Bosons with frustrated hopping on the body-centred tetragonal lattice at filling 1/2

Each site of the infinite body-centred tetragonal lattice (square layers, each site above the centre of a square) holds any number of bosons, n = b†b. A site has 4 in-plane bonds and 8 interlayer bonds.
H = Σ_in-plane K_ij + 2 Σ_interlayer K_ij + Σ u_i, with K_ij = b_i†b_j + h.c. and u = 50n(n − 1).
Bound e, the lowest energy per site at mean density ⟨n⟩ = 1/2.

Bounds and percentage ranges are rounded outwards (lower ends down, upper ends up). Gaps and other percentages come from the printed numbers.

Anderson's bound writes H as a sum of overlapping cluster Hamiltonians h, each at least its lowest level. Single bonds need no chemical potential here. Each h conserves N = Σ n, so small N can be diagonalized (levels at or near the minimum are rounded down, to certified floors). For the tail of large N, h is bounded by a sum of one-site floors, since ±K_ij ≤ n_i + n_j.
An in-plane bond has h = K₁₂ + 0.05(u₁ + u₂). On |0, 2⟩, |1, 1⟩, |2, 0⟩ it is [5, √2, 0; √2, 0, √2; 0, √2, 5]. For N = 0…2 the lowest levels are 0, −1.0001, −0.702. For whole n the floor is 2.5n² − 3.5n ≥ 3n − 4 on each end, so h ≥ 3N − 8, which is at least 1 from N = 3 on.
An interlayer bond has 2 times the h of an in-plane bond.
So e ≥ 2 × (−1.0001) + 4 × (−2.0002) ≥ −10.001.

Trial states bound e from above. The best Gutzwiller product of one-site states that was found has probabilities P(0), P(1), … ≈ 0.504, 0.492, 0.004, <0.001, … with |⟨b⟩| = 0.56; its phases are optimized over a 2-site cell. From its unrounded amplitudes, on-site energy 0.3809 and hopping −3.7556 give e ≤ −3.374. Products of clusters of 2 sites, holding 1/8 of the interlayer bonds, give −3.400. Those of 3 and 1 sites, holding 1/8 of the in-plane bonds and 1/8 of the interlayer bonds, give −3.401. Those of 4 sites, holding 1/4 of the in-plane bonds and 1/4 of the interlayer bonds, give −3.426.

In the table, a cluster's bonds first have equal weights within a class, each with its share of its ends. Then each u, n and bond gets its own weight. The chemical potential is optimized for every entry. Sectors up to the listed N are certified one by one. A 4-clique is four mutually bonded sites. Gaps from the reweighted bounds to −3.426 are relative to T = 3.80, the size of the hopping energy in the cluster product.
clusters | sites | N ≤ | states in the largest sector | e ≥ (equal) | e ≥ (reweighted) | gap | seconds
bonds | 2, 2 | 24 | 25 | −10.001 | −10.001 | 173% | 0.2
pairs of adjacent bonds of one class | 3, 3 | 5 | 21 | −7.905 | −7.904 | 118% | 0.1
triangles | 3 | 6 | 28 | −5.063 | −4.913 | 39% | 0.2
4-cliques | 4 | 6 | 84 | −4.908 | −4.908 | 39% | 0.06

At the optimum the 4-site cluster has N = 2, and P(n) ≈ 0.501, 0.497, 0.002, <0.001, …, against 0.504, 0.492, 0.004, <0.001, … in the cluster product. Thus −4.908 ≤ e ≤ −3.426, and the Gutzwiller bound is too high by 1.3% to 41% of T.

With the hopping scaled by s, using reweighted 4-cliques:
s | e ≥ | Gutzwiller e ≤ | its largest |⟨b⟩|
1/4 | −1.197 | −0.772 | 0.52
1/2 | −2.415 | −1.592 | 0.53
3/4 | −3.652 | −2.459 | 0.55
5/4 | −6.180 | −4.336 | 0.57
3/2 | −7.467 | −5.344 | 0.59
2 | −10.085 | −7.485 | 0.61
As e is concave in s, the true hopping energy at s = 1 is at least (−10.085 + 3.426)/1 = −6.659 and at most (−3.426 + 1.197)/0.75 = −2.972.